Inner projections for two particles on a 3-sphere, with inverse-quartic repulsion

Two spin-½ fermions on the surface of a 3-sphere in ℝ⁴ have H = −½(∇₁² + ∇₂²) + V, with V = 80/r⁴ along the chord r, for unit radius. E is the lowest level of symmetry ¹D°, whose states are functions of r times (x₁y₂ − x₂y₁)(z₁ − z₂) + (x₁z₂ − x₂z₁)(y₁ − y₂).

Bounds are rounded outwards (lower ones down, upper ones up). Gaps come from the printed numbers.

Write the state as f(r) times the free state with orbital momenta 1 and 2. On f, H = 11/2 + K + V, and means ⟨…⟩ have the weight r⁶(4 − r²)^(3/2) on [0, 2]. Here Krᵏ = ¼k(k + 10) rᵏ − k(k + 5) rᵏ⁻², so Kr = −6/r + (11/4)r and Kr² = −14 + 6r². Its levels are 0, 6, 14, 24, … ⟨Krᵏ⟩ = 0 and ⟨r⟩ = μ = (16384/3465)/π ≈ 1.505105 give ⟨r⁻¹⟩ = (11/24)μ, ⟨r²⟩ = 7/3, ⟨r³⟩ = (32/13)μ, ⟨r⁴⟩ = 6, ⟨r⁵⟩ = (256/39)μ, ⟨r⁶⟩ = 33/2, ⟨r⁷⟩ = (4096/221)μ and ⟨r⁸⟩ = 143/3.

Schwarz's inequality gives V ≥ |g⟩⟨g|/⟨g²/V⟩ for any g. Choosing g = (K − ε)f makes this weaker repulsion solvable: it lifts as many of K's levels above ε as the quadratic form G = ⟨fg⟩ + ⟨g²/V⟩ has negative directions. Try f = 1, with Kf = 0 and 1/V = r⁴/80:
⟨r⁴f²⟩ = ⟨r⁴⟩ = 6.
So G = (3/40)ε² − ε, negative from 0 to 13.333. K's next level is 6, so this proves only E − 11/2 ≥ 6.

At ε = 11.202, two levels must be lifted:
f = 1 + 0.3284r − 0.5384r²
g = −1.9704/r − 3.6644 − 2.7756368r + 2.8007568r²
⟨fg⟩ ≈ −1.155
⟨g²/V⟩ ≈ 0.3665;
f = 1 − 2.406r + 1.338r²
g = 14.436/r − 29.934 + 20.335512r − 6.960276r²
⟨fg⟩ ≈ −3.5165197
⟨g²/V⟩ ≈ 3.5164906.
G ≈ [[−0.7885, −1.46×10⁻⁵], [−1.46×10⁻⁵, −0.0000291]] is negative definite, so E − 11/2 ≥ 11.202. Bazley's projection on 1, 2, 4, 8 and 16 of K's eigenfunctions gives 6.000, 11.144, 11.25163, 11.25231271 and 11.252313130.

Building f from the first n of 1, r, r², …, with Rayleigh–Ritz in the same, encloses E − 11/2. Gaps are relative to V's shift of this level, about 11.3.
n | lower | upper | gap | time
2 | 11.04 | 13.83 | 25% | 10 ms
3 | 11.20 | 11.57 | 3.3% | 10 ms
4 | 11.2516 | 11.2610 | 0.083% | 20 ms
6 | 11.252309 | 11.252339 | 0.00027% | 20 ms
8 | 11.25231271 | 11.25231353 | 7.3×10⁻⁶% | 40 ms
12 | 11.2523131298 | 11.2523131340 | 3.7×10⁻⁸% | 70 ms
So, with Bazley's lower bound, 16.752313130 ≤ E ≤ 16.7523131340.